Ground-state bootstrap of a triangle of quartic oscillators with a tail

On the whole of ℝ⁴, with ħ = 1, H = ½(p_x² + p_y² + p_z² + p_w²) + V and
  V = 0.5(x⁴ + y⁴ + z⁴ + w⁴) − 0.25(xy + xz + yz + zw).
Bound the ground energy E₀ on both sides.

Bounds, including derived ones, are rounded outwards (lower ones down, upper ones up). Widths and growth factors come from the printed numbers.

Expanded, V = 0.5x⁴ + 0.5y⁴ + 0.5z⁴ + 0.5w⁴ − 0.25xy − 0.25xz − 0.25yz − 0.25zw. The ground state is invariant under (x, y, z, w) → (−x, −y, −z, −w) and (x, y) → (y, x). The partial derivatives of V are
  V_x = 2x³ − 0.25y − 0.25z
  V_y = 2y³ − 0.25x − 0.25z
  V_z = 2z³ − 0.25x − 0.25y − 0.25w
  V_w = 2w³ − 0.25z
Stationarity, ⟨[H, O]⟩ = 0, gives
  O = xp_x: ⟨p_x²⟩ = 2⟨x⁴⟩ − 0.25⟨xy⟩ − 0.25⟨xz⟩
  O = zp_z: ⟨p_z²⟩ = 2⟨z⁴⟩ − 0.25⟨xz⟩ − 0.25⟨yz⟩ − 0.25⟨zw⟩
  O = wp_w: ⟨p_w²⟩ = 2⟨w⁴⟩ − 0.25⟨zw⟩
  O = xp_z − zp_x: −2⟨x³z⟩ + 2⟨xz³⟩ − 0.25⟨x²⟩ − 0.25⟨xy⟩ − 0.25⟨xw⟩ + 0.25⟨yz⟩ + 0.25⟨z²⟩ = 0
  O = xp_w − wp_x: −2⟨x³w⟩ + 2⟨xw³⟩ − 0.25⟨xz⟩ + 0.25⟨yw⟩ + 0.25⟨zw⟩ = 0
  O = yp_z − zp_y: −2⟨y³z⟩ + 2⟨yz³⟩ − 0.25⟨xy⟩ + 0.25⟨xz⟩ − 0.25⟨y²⟩ − 0.25⟨yw⟩ + 0.25⟨z²⟩ = 0
So E₀ = ⟨ε⟩, with ε = 1.5x⁴ + 1.5y⁴ + 1.5z⁴ + 1.5w⁴ − 0.5xy − 0.5xz − 0.5yz − 0.5zw.

Every state has ⟨O†O⟩ ≥ 0, and the ground state also has ⟨O†[H, O]⟩ ≥ 0, as O cannot lower its energy. For O = ∂_x + W, with a polynomial W, these are ⟨P⟩ ≥ 0 and ⟨N⟩ ≥ 0, where
  P = xV_x + W² − W_x, N = ½V_xx − 2WV_x + 0.5|∇W|², and likewise in the other variables.

From below:
  O = ∂_x + x − 0.1y − 0.1z: P₁ = 2x⁴ + x² − 0.45xy − 0.45xz + 0.01y² + 0.02yz + 0.01z² − 1
  O = ∂_y − 0.1x + y − 0.1z: P₂ = 2y⁴ + 0.01x² − 0.45xy + 0.02xz + y² − 0.45yz + 0.01z² − 1
  O = ∂_z − 0.1x − 0.1y + z − 0.1w: P₃ = 2z⁴ + 0.01x² + 0.02xy − 0.45xz + 0.02xw + 0.01y² − 0.45yz + 0.02yw + z² − 0.45zw + 0.01w² − 1
  O = ∂_w − 0.1z + w: P₄ = 2w⁴ + 0.01z² − 0.45zw + w² − 1
  ε − 0.5P₁ − 0.5P₂ − 0.5P₃ − 0.5P₄ = 0.5x⁴ + 0.5y⁴ + 0.5z⁴ + 0.5w⁴ − 0.51x² − 0.06xy − 0.06xz − 0.01xw − 0.51y² − 0.06yz − 0.01yw − 0.515z² − 0.05zw − 0.505w² + 2
This is 1.32 plus a sum of squares, whose exact Gram matrix has size 11.
Hence E₀ ≥ 1.32.

From above:
  O = ∂_x + 2.1x: N₅ = −8.4x⁴ + 3x² + 1.05xy + 1.05xz + 2.205
  O = ∂_y + 2.1y: N₆ = −8.4y⁴ + 1.05xy + 3y² + 1.05yz + 2.205
  O = ∂_z + 2.1z: N₇ = −8.4z⁴ + 1.05xz + 1.05yz + 3z² + 1.05zw + 2.205
  O = ∂_w + 2.1w: N₈ = −8.4w⁴ + 1.05zw + 3w² + 2.205
  −ε − 0.24N₅ − 0.24N₆ − 0.24N₇ − 0.24N₈ = 0.516x⁴ + 0.516y⁴ + 0.516z⁴ + 0.516w⁴ − 0.72x² − 0.004xy − 0.004xz − 0.72y² − 0.004yz − 0.72z² − 0.004zw − 0.72w² − 2.1168
This is −3.17 plus a sum of squares, whose exact Gram matrix has size 9.
Hence E₀ ≤ 3.17.

Give weight 1 to x, y, z and w and weight 2 to each momentum. Both conditions, for all O up to a total weight, and stationarity, for products of two such O, form a semidefinite program in the moments. Its least and greatest ⟨H⟩ bound E₀, and its duals are checked exactly. The width between the bounds is relative to the zero-point energy, E₀ − min V ≈ 2.24.

constraints | free moments | lower | upper | width | seconds
⟨V⟩ with position moments only | 29 | −0.1343 | none | — | 0.05
weight 2, without ⟨O†[H, O]⟩ ≥ 0 | 26 | 1.46 | none | — | 0.06
weight 2 (19 operators) | 26 | 1.46 | 3.12 | 0.74 | 0.09
weight 3 (55 operators) | 88 | 2.1013 | 2.186 | 0.038 | 0.8
weight 4 (140 operators) | 228 | 2.108001 | 2.1095 | 6.7×10⁻⁴ | 21

Trial states give E₀ ≤ 2.121 (Hartree product) and E₀ ≤ 2.108034 (15 oscillator states a variable). The bootstrap's upper bound passes the first at weight 4.

With constraints left out at weight 3, each bound's distance from the opposite end of the best interval, [2.108001, 2.108034], grows by the factor in brackets:

restriction | lower | upper
momenta appear in no product | 2.092 (×2.4) | 3.07 (×12)
no O above weight 2 mixes three variables | 2.1013 (×1.0) | 2.186 (×1.0)
⟨O†[H, O]⟩ ≥ 0 only to weight 2, stationarity kept | 1.46 (×96) | 3.12 (×13)
⟨O†O⟩ only to weight 2 | 1.46 (×96) | 3.12 (×13)
no O of weight 3 acts on x or y | 1.78 (×49) | 2.66 (×7.1)

The same constraints bound other means. The further columns are uncertified.

mean of | certified at weight 3 | a loose optimum at weight 2, without ⟨O†[H, O]⟩ ≥ 0 | Hartree product state
x² | [0.349, 0.374] | 0.5206 | 0.36
z² | [0.350, 0.377] | 0.53 | 0.36
w² | [0.347, 0.370] | 0.51 | 0.36
xy | [0.014, 0.040] | 0.081 | 0 within 10⁻⁴
zw | [0.011, 0.037] | 0.068 | 0 within 10⁻⁴
yw | [−0.009, 0.015] | 0.016 | 0 within 10⁻⁴
x⁴ | [0.358, 0.376] | 0.2710 | 0.35
p_x² | [0.704, 0.734] | 0.50 | 0.71

The loose optimum has ⟨x⁴⟩/⟨x²⟩² = 1.00, as if |x| took a single value, while the true ratio is in [2.55, 3.09]. The variance of x is at least 0.349, so the dipole sum rule makes its polarizability at least 4 × 0.349² ≥ 0.487. The harmonic approximation min V + ½Σω, with min V ≈ −0.134 and ω ≈ 0.96, 1.10, 1.35, 1.46, gives 2.301, which is provably too high.